Quantum bond vibrations in sesquifulvalene, C₁₂H₁₀

In a Su–Schrieffer–Heeger model without Coulomb terms, 12 π electrons in all, each of spin ½, move on 12 carbon atoms, bonded along 1–2–3–4–5–6–7–8–9–10–11–12–6, 1–5. The one-electron matrix h has −t on each of the 13 bonds, and each t is the coordinate of its own untruncated oscillator, with the potential (t − 1)²/κ and the quantum ω. In units of an unstrained bond's hopping, κ = 1 and ω = 0.1. Enclose the ground energy E, counted from the free oscillators' zero-point energy.

Bounds are rounded outwards (lower ones down, upper ones up), and both terms of a bond's energy are rounded so as to lower it. The tables' gaps come from the printed numbers.

At t = 1, det(x + h) = (x² + x − 1)(x³ + x² − 2x − 1)(x⁷ − 2x⁶ − 7x⁵ + 14x⁴ + 11x³ − 23x² − x + 5). The occupied Hückel levels are −2.284, −1.893, −1.354, −1.247, −0.618, −0.570, which before rounding give −15.931. A Lewis structure that doubles 1–2, 3–4, 5–6, 7–8, 9–10, 11–12, at t = 2, gives E ≤ −6·3 = −18.

At any geometry the electrons' energy is at least −tr|X|, with X = h − μ, and tr|X| ≤ tr(A + XA⁻¹X)/2 for every matrix A > 0. That is quadratic in the t's, so H lies above a set of softened harmonic oscillators. For μ = 0 and a diagonal A, each atom adds −A/2. A bond gains −ct², with c the mean of 1/A on its two atoms, and its ground energy is −c/(1 − κc) + (ω/2)(√(1 − κc) − 1).
A = 2.5, as in McClelland's bound, gives E ≥ −12·1.25 − 13(0.6667 + 0.0113) = −23.814. Better, take A = 2.4 on the ten atoms with two bonds and 2.8 on the two atoms with three bonds:
eight bonds of type 2–2: c = 5/12, 1 − κc = 7/12, energy −0.7143 − 0.0119
four bonds of type 2–3: c = 65/168, 1 − κc = 103/168, energy −0.6311 − 0.0109
one bond of type 3–3: c = 5/14, 1 − κc = 9/14, energy −0.5556 − 0.01
So E ≥ −(10·2.4 + 2·2.8)/2 − 8·0.7262 − 4·0.642 − 1·0.5656 = −23.7432.

From above, relaxing the bonds to t = 1 + κp, with p the bond order, moves the levels to −3.61, −3.11, −2.15, −2.07, −1.10, −0.88, at an elastic cost of 4.968. From the unrounded levels, that determinant gives E ≤ −20.884, and mixing in states with one phonon and one electron–hole pair gives E ≤ −20.938 (20 ms). The unrounded levels' HOMO–LUMO gap goes from 1.015 to 1.592. The tables give upper minus lower bound relative to the upper bound's gain over Hückel, here 5.007. The choice A = |X|, with μ at the Fermi level, makes the inequality exact at one geometry. At the relaxed one its diagonal is 2.08, 2.12, 2.12, 2.08, 2.37, 2.38, 2.09, 2.14, 2.12, 2.12, 2.14, 2.09. The first two rows are worked above, and each later bound is a separate certificate with a full matrix A.
A | E ≥ | gap
a number | −23.814 | 57%
by number of bonds | −23.7432 | 56%
|X| with every t ≈ 1.61 | −21.285 | 6.9%
|X| at the relaxed geometry | −21.151 | 4.3%
optimized (30 ms) | −21.143 | 4.1%

At the relaxed geometry the comparison potential touches the true one and is convex, so for classical nuclei that geometry is the global minimum (to 10⁻⁶ in energy). The optimized A leaves frequencies of 0.44, 0.44, 0.47, 0.48, 0.55, 0.60, 0.61, 0.68, 0.68, 0.73, 0.74, 0.77, 0.79 times ω. Against the determinant it loses 0.259, 2.7% of that in the potential's minimum and 97.3% in zero-point energy, while the phonon admixture gains 0.054. Uncertified:
bonds | Hückel p | relaxed t | mean t in the lower bound
1–2, 3–4 | 0.69 | 1.72 | 1.71
1–5, 4–5, 6–7, 6–12 | 0.57 | 1.55 | 1.54
2–3, 8–9, 10–11 | 0.61 | 1.57 | 1.57
5–6 | 0.45 | 1.46 | 1.45
7–8, 11–12 | 0.68 | 1.72 | 1.70
9–10 | 0.67 | 1.71 | 1.70

one change | range of relaxed t | E ≥, relaxed A | E ≥, optimized A | E ≤ | gap
ω = 0.03 | as above | −20.965 | −20.964 | −20.901 | 1.3%
ω = 0.3 | as above | −21.683 | −21.623 | −21.032 | 12%
ω = 0.5 | as above | −22.214 | −22.072 | −21.113 | 19%
ω = 1 | as above | −23.543 | −23.103 | −21.276 | 34%
κ = 0.1 | 1.04 to 1.07 | −16.458 | −16.458 | −16.432 | 5.2%
κ = 0.2 | 1.09 to 1.14 | −16.982 | −16.982 | −16.934 | 4.8%
κ = 0.3 | 1.13 to 1.21 | −17.506 | −17.505 | −17.435 | 4.7%
κ = 1.2 | 1.56 to 1.87 | −22.196 | −22.181 | −21.939 | 4.0%
κ = 1.5 | 1.77 to 2.13 | unstable | −23.747 | −23.444 | 4.0%